Ground-state bootstrap of a soft mode with two components

On the whole of ℝ², with ħ = 1, H = ½(p_x² + p_y²) + V and
  V = 2(x² + y²) + 0.1(x² + y²)² + 0.5x − 3x².
Bound the ground energy E₀ on both sides.

Bounds, including derived ones, are rounded outwards (lower ones down, upper ones up). Widths and growth factors come from the printed numbers, and keep two significant digits.

Expanded, V = 0.1x⁴ + 0.2x²y² + 0.1y⁴ − x² + 2y² + 0.5x. The ground state is invariant under y → −y. The partial derivatives of V are
  V_x = 0.4x³ + 0.4xy² − 2x + 0.5
  V_y = 0.4x²y + 0.4y³ + 4y
Stationarity, ⟨[H, O]⟩ = 0, gives
  O = xp_x: ⟨p_x²⟩ = 0.4⟨x⁴⟩ + 0.4⟨x²y²⟩ − 2⟨x²⟩ + 0.5⟨x⟩
  O = yp_y: ⟨p_y²⟩ = 0.4⟨x²y²⟩ + 0.4⟨y⁴⟩ + 4⟨y²⟩
  O = p_x: 0.4⟨x³⟩ + 0.4⟨xy²⟩ − 2⟨x⟩ + 0.5 = 0
So E₀ = ⟨ε⟩, with ε = 0.3x⁴ + 0.6x²y² + 0.3y⁴ − 2x² + 4y² + 0.75x.

Every state has ⟨O†O⟩ ≥ 0, and the ground state also has ⟨O†[H, O]⟩ ≥ 0, as O cannot lower its energy. For O = ∂_x + W, with a polynomial W, these are ⟨P⟩ ≥ 0 and ⟨N⟩ ≥ 0, where
  P = xV_x + W² − W_x, N = ½V_xx − 2WV_x + 0.5|∇W|², and likewise in the other variables.

From below:
  O = ∂_x + 2.3 + 0.01x − 0.45x² − 0.44y²: P₁ = 0.6025x⁴ + 0.796x²y² + 0.1936y⁴ − 0.009x³ − 0.0088xy² − 4.0699x² − 2.024y² + 1.446x + 5.28
  O = ∂_y + 2.4y: P₂ = 0.4x²y² + 0.4y⁴ + 9.76y² − 2.4
  ε − 0.495P₁ − 0.51P₂ + 0.01V_x = 0.0017625x⁴ + 0.00198x²y² + 0.000168y⁴ + 0.008455x³ + 0.008356xy² + 0.0146005x² + 0.02428y² + 0.01423x − 1.3846
This equals −1.395 + Σ vᵀGv, where the positive pivots of G's Gaussian elimination show that it is a sum of squares:
  v = (y², x², x, 1), G = [0.000168, −0.000125, −0.000292, −0.00011; −0.000125, 0.0017625, 0.0042275, 0.00119; −0.000292, 0.0042275, 0.0122205, 0.007115; −0.00011, 0.00119, 0.007115, 0.0104], pivots ≈ 1.7×10⁻⁴, 0.0017, 0.0021, 8.6×10⁻⁴
  v = (xy, y), G = [0.00223, 0.00447; 0.00447, 0.0245], pivots ≈ 0.0022, 0.016
Hence E₀ ≥ −1.395.

From above:
  O = ∂_x − 0.59 + 0.02x − 0.15x² + 0.61y² + 0.17x³ + 0.07xy²: P₃ = 0.0289x⁶ + 0.0238x⁴y² + 0.0049x²y⁴ − 0.051x⁵ + 0.1864x³y² + 0.0854xy⁴ + 0.4293x⁴ + 0.2198x²y² + 0.3721y⁴ − 0.2066x³ − 0.0582xy² − 2.3326x² − 0.7898y² + 0.7764x + 0.3281
  O = ∂_x + 0.72x − 0.06y² + 0.01x³ + 0.03xy²: N₄ = −0.008x⁶ − 0.032x⁴y² − 0.024x²y⁴ + 0.048x³y² + 0.048xy⁴ − 0.53555x⁴ − 0.4533x²y² + 0.00045y⁴ − 0.01x³ − 0.2772xy² + 3.5016x² + 0.2888y² − 0.72x − 0.7408
  O = ∂_y + 1.8y + 0.06xy + 0.14x²y + 0.18y³: P₅ = 0.0196x⁴y² + 0.0504x²y⁴ + 0.0324y⁶ + 0.0168x³y² + 0.0216xy⁴ + 0.9076x²y² + 1.048y⁴ + 0.216xy² − 0.14x² + 6.7y² − 0.06x − 1.8
  O = ∂_y + 2.2y − 0.02xy + 0.02x²y + 0.05y³: N₆ = −0.016x⁴y² − 0.056x²y⁴ − 0.04y⁶ + 0.016x³y² + 0.016xy⁴ + 0.0002x⁴ − 1.9162x²y² − 2.14875y⁴ − 0.0004x³ + 0.1562xy² + 0.2442x² − 16.6698y² − 0.044x + 4.42
  −ε − 0.05P₃ − 0.5N₄ − 0.4P₅ − 0.4N₆ − 0.1V_x = 0.002555x⁶ + 0.01337x⁴y² + 0.013995x²y⁴ + 0.00304y⁶ + 0.00255x⁵ − 0.04644x³y² − 0.04331xy⁴ − 0.05377x⁴ + 0.0191x²y² + 0.12147y⁴ − 0.02451x³ − 0.04737xy² + 0.32415x² − 0.11699y² − 0.18722x − 0.744005
This equals −1.2 + Σ vᵀGv:
  v = (xy², x³, y², x², x, 1), G = [0.016595, 0.00184, −0.023845, 0.00031, −0.0296, 0.0103; 0.00184, 0.002555, 0.00287, 0.001275, −0.0296, 0.0059; −0.023845, 0.00287, 0.12147, 0.00245, −0.033985, −0.058495; 0.00031, 0.001275, 0.00245, 0.00543, −0.018155, −0.0247; −0.0296, −0.0296, −0.033985, −0.018155, 0.37355, −0.09361; 0.0103, 0.0059, −0.058495, −0.0247, −0.09361, 0.455995], pivots ≈ 0.017, 0.0024, 0.074, 0.0048, 0.020, 0.097
  v = (y³, x²y, xy), G = [0.00304, −0.0013, 0.00219; −0.0013, 0.00969, −0.0264; 0.00219, −0.0264, 0.0734], pivots ≈ 0.0030, 0.0091, 8.4×10⁻⁴
Hence E₀ ≤ 1.2.

Give weight 1 to x and y and weight 2 to each momentum. Both conditions, for all O up to a total weight, and stationarity, for products of two such O, form a semidefinite program in the moments. Its least and greatest ⟨H⟩ bound E₀, and its duals are checked exactly. The width between the bounds is relative to the zero-point energy, E₀ − min V ≈ 2.27.

constraints | free moments | lower | upper | width | seconds
⟨V⟩ with position moments only | 8 | −3.6478 | none | — | 0.02
weight 2, without ⟨O†[H, O]⟩ ≥ 0 | 7 | −1.3881 | none | — | 0.02
weight 2 (8 operators) | 9 | −1.3881 | 0.78 | 0.96 | 0.04
weight 3 (16 operators) | 19 | −1.382006 | 0.60 | 0.87 | 0.07
weight 4 (30 operators) | 29 | −1.3819719 | 0.52 | 0.84 | 0.2
weight 5 (50 operators) | 47 | −1.38197090 | −1.381883 | 3.9×10⁻⁵ | 1
weight 6 (80 operators) | 64 | −1.38197043 | −1.38197038 | 2.2×10⁻⁸ | 3

Trial states give E₀ ≤ −1.3797 (Hartree product) and E₀ ≤ −1.38197041 (44 oscillator states a variable). The bootstrap's upper bound passes the first at weight 5.

With constraints left out at weight 5, each bound's distance from the opposite end of the best interval, [−1.38197043, −1.38197041], grows by the factor in brackets:

restriction | lower | upper
no product of two momenta | −1.38197119 (×1.6) | 0.41 (×20000)
no O above weight 2 mixes variables | −1.38219 (×450) | −0.11 (×15000)
⟨O†[H, O]⟩ ≥ 0 only to weight 4, stationarity kept | −1.3819719 (×3.0) | 0.52 (×22000)
⟨O†O⟩ only to weight 4 | −1.38197115 (×1.5) | −1.26 (×1400)
no O of weight 5 acts on x | −1.3819717 (×2.6) | 0.50 (×22000)

The same constraints bound other means. The further columns are uncertified.

mean of | certified at weight 5 | a loose optimum at weight 2, without ⟨O†[H, O]⟩ ≥ 0 | Hartree product state
x | [−2.14322, −2.14306] | −2.14 | −2.14
x² | [4.86263, 4.86275] | 4.86 | 4.86
y² | [0.20198, 0.20199] | 0.20 | 0.20
x²y² | [0.96036, 0.96039] | 0.96 | 0.98
x⁴ | [28.43308, 28.43395] | 28.42 | 28.42
p_x² | [0.96054, 0.96066] | 0.96 | 0.96

The covariance of x² and y² is in [−0.02187, −0.02176], so they are anticorrelated. The variance of y is at least 0.201, so the dipole sum rule makes its polarizability at least 4 × 0.201² ≥ 0.161. The harmonic approximation min V + ½Σω, with min V ≈ −3.6477 and ω ≈ 2.154, 2.493, gives −1.3242, which is provably too high.